Error bounds on the spin population of S in quintet CrS

CrS has a bond of 2.12 Å, with z pointing from Cr to S. Ĥ is the Coulomb Hamiltonian of 12 electrons (28 more are frozen) in 10 orbitals: 9σ² 10σ² 4π⁴ 11σ¹ 1δ² 5π¹ of Hartree–Fock (ROHF) in def2-TZVP, and the 2 virtual combinations closest to the MINAO space. The open π shell mixes σ with δ, and labels give the larger part. Its rounded integrals define a finite-basis problem, not the continuum one. Energies are in mEh, with totals counted from E(ROHF) = −1440.823 Eh. The spin-averaged Fock levels are 9σ −795 (91% on S), 10σ −335 (79% on S), 4π −300/−296, 11σ −155 (99% on Cr), 1δ −132/−121, 5π −120/176 and 12σ 56 (72% on Cr). Percentages are uncertified weights of orbitals on atoms and, below, of vectors in excitations i → a of the ROHF determinant (only the largest are listed).

ψ is the lowest of 2060 ⁵B₂ states (in C₂v), and A is the spin population of S, n↑ − n↓ on that atom for the largest S_z. Operators are projected on these states. Atomic orbitals are the valence MINAO functions, projected on the active orbitals and Löwdin-orthogonalized. Enclose ⟨A⟩ in ψ from the means E, a and standard deviations σ, Δ of Ĥ, A in trial states φ: configuration interaction truncated by excitation rank. A sharp floor under the second level may be used. Bounds are rounded outwards. Widths are taken from the printed bounds; other table entries, intermediate steps and diagnostics use unrounded values.

As an exception, ratios quoted in the text come from the printed numbers. Bounds on sin θ are rounded up, and the worst-case cos θ down.

The one-electron matrix of n↑ has the rounded eigenvalues 0 (×6), 1 (×4). Filling the unrounded ones from either end with 8 up spins and 4 down spins gives A₋ = −2 ≤ A ≤ A₊ = 4. Shell by shell, ROHF gives 0.01358 (11σ) + 2×0.00209 (1δ) + 0.04064 (5π) ≈ 0.0584. The determinant's Δ² = 0.664² is 42% 10σ → 12σ, 37% 4π → 5π and 18% 9σ → 12σ, and its σ² = 131² is 31% 10σ 4π → 5π 12σ, 21% 4π² → 5π² and 19% 10σ² → 12σ². The second ⁵B₂ level (27% 4π 11σ → 5π 12σ), rounded down, is β = 40. A verified Cholesky factorization of Ĥ − β plus a rank-one term proves that only ψ lies below it (this step needs the whole matrix, and is not timed below).

Write ψ = φ cos θ + χ sin θ, with χ ⊥ φ. Any admixture of levels above β adds to the spread of φ's energy, so (Temple, Eckart) tan θ ≤ σ/(β − E), which for CISD is 74.83/(40 + 38.8): at worst, sin θ = 0.689 and cos θ = 0.7247. If B ⪰ 0 has mean b in φ, Cauchy–Schwarz gives ⟨B⟩ ≥ ⟨ψ|B|φ⟩²/b ≥ (b cos θ − Δ sin θ)²/b for a positive bracket (Weinhold). Here a = −0.290 and Δ = 0.6844. For B = A + 2 the bracket is 1.710×0.7247 − 0.6844×0.689 = 0.768, so ⟨A⟩ ≥ −2 + 0.768²/1.710 ≈ −1.66. For B = 4 − A the bracket is 4.290×0.7247 − 0.6844×0.689 = 2.637, so ⟨A⟩ ≤ 4 − 2.637²/4.290 ≈ 2.38.

The same steps for each trial state, with the milliseconds taken to find it, give:
φ | dimension | ms | E | σ | a | Δ | sin θ ≤ | lower | upper
ROHF | 1 | <0.1 | 0.0 | 131 | 0.058 | 0.664 | 0.957 | A₋ | 3.94
CIS | 23 | 0.2 | −7.5 | 137 | −0.172 | 0.601 | 0.946 | A₋ | 3.85
CISD | 204 | 2 | −38.8 | 74.8 | −0.290 | 0.684 | 0.689 | −1.66 | 2.38
CISDT | 842 | 56 | −44.2 | 14.9 | −0.323 | 0.682 | 0.175 | −0.61 | 0.05
CISDTQ | 1661 | 380 | −44.3 | 5.95 | −0.325 | 0.683 | 0.0705 | −0.43 | −0.20
CISDTQ5 | 2019 | 710 | −44.3 | 0.159 | −0.3248 | 0.683 | 0.00189 | −0.3274 | −0.3222

The ROHF value, 0.05839, is first excluded by CISDT, and CISDTQ5 proves that correlation in this space lowers ⟨A⟩ by 0.3805 to 0.3858. ⟨A⟩ is negative, as CISDTQ is the first to prove, which no single ROHF determinant can reproduce. The width at CISDTQ5 is 1.4% of 0.383, the distance from ROHF's 0.058 to the uncertified true −0.325.

Diagonalization (uncertified) gives E₀ = −44.32 and ⟨A⟩ = −0.32482, and locates the slack. For some of the trial states, the table compares the bound on sin θ that an exact E₀ would allow with the true value, and then shows what the error χ is made of and how much it changes ⟨A⟩:
φ | E − E₀ | Eckart's √((E − E₀)/(β − E₀)) | true sin θ | χ | unsigned cosine of χ and (A − a)φ | linear term, sin 2θ ⟨χ, Aφ⟩ | ⟨A⟩ − a
CISD | 5.5 | 0.26 | 0.12 | 57% triples | 0.23 | −0.038 | −0.034
CISDT | 0.14 | 0.041 | 0.011 | 75% quadruples | 0.10 | −0.0016 | −0.0015
CISDTQ | 0.015 | 0.014 | 0.0029 | 85% 5-fold excitations | 0.033 | 0.00013 | 0.00014

At CISDT, the bound on sin θ is 16 times the truth: it allows for an error only 84.3 above E₀, while the root-mean-square excitation is 1300. For CISDT, (A − a)φ is 75% singles and χ mainly quadruples, and taking the two as parallel overstates the linear term 10-fold.

With CISDTQ5's sin θ ≤ 0.00189, other observables are bounded too:
observable | range | ROHF | a | Δ | lower | upper
occupation of 12σ, the number of electrons in that orbital | [0, 2] | 0 | 0.1824 | 0.424 | 0.1807 | 0.1840
kinetic energy, ½Σp² over the 12 active electrons (in Eh) | [30.3, 55.4] | 36.295 | 36.492 | 2.25 | 36.483 | 36.501

Varying Cr–S, with new orbitals, CISDTQ5 gives:
Cr–S | β − E | σ | sin θ ≤ | range | a | Δ | lower | upper
1.90 Å | 122 | 0.112 | 0.000915 | [−2, 4] | −0.2239 | 0.763 | −0.2253 | −0.2224
2.12 Å | 84 | 0.159 | 0.00189 | [−2, 4] | −0.3248 | 0.683 | −0.3274 | −0.3222
2.30 Å | 61 | 0.151 | 0.00247 | [−2, 4] | −0.3970 | 0.636 | −0.4002 | −0.3938
2.50 Å | 43 | 0.113 | 0.00263 | [−2, 4] | −0.4704 | 0.596 | −0.4736 | −0.4672

So ⟨A⟩ falls at each step from 1.90 Å to 2.50 Å.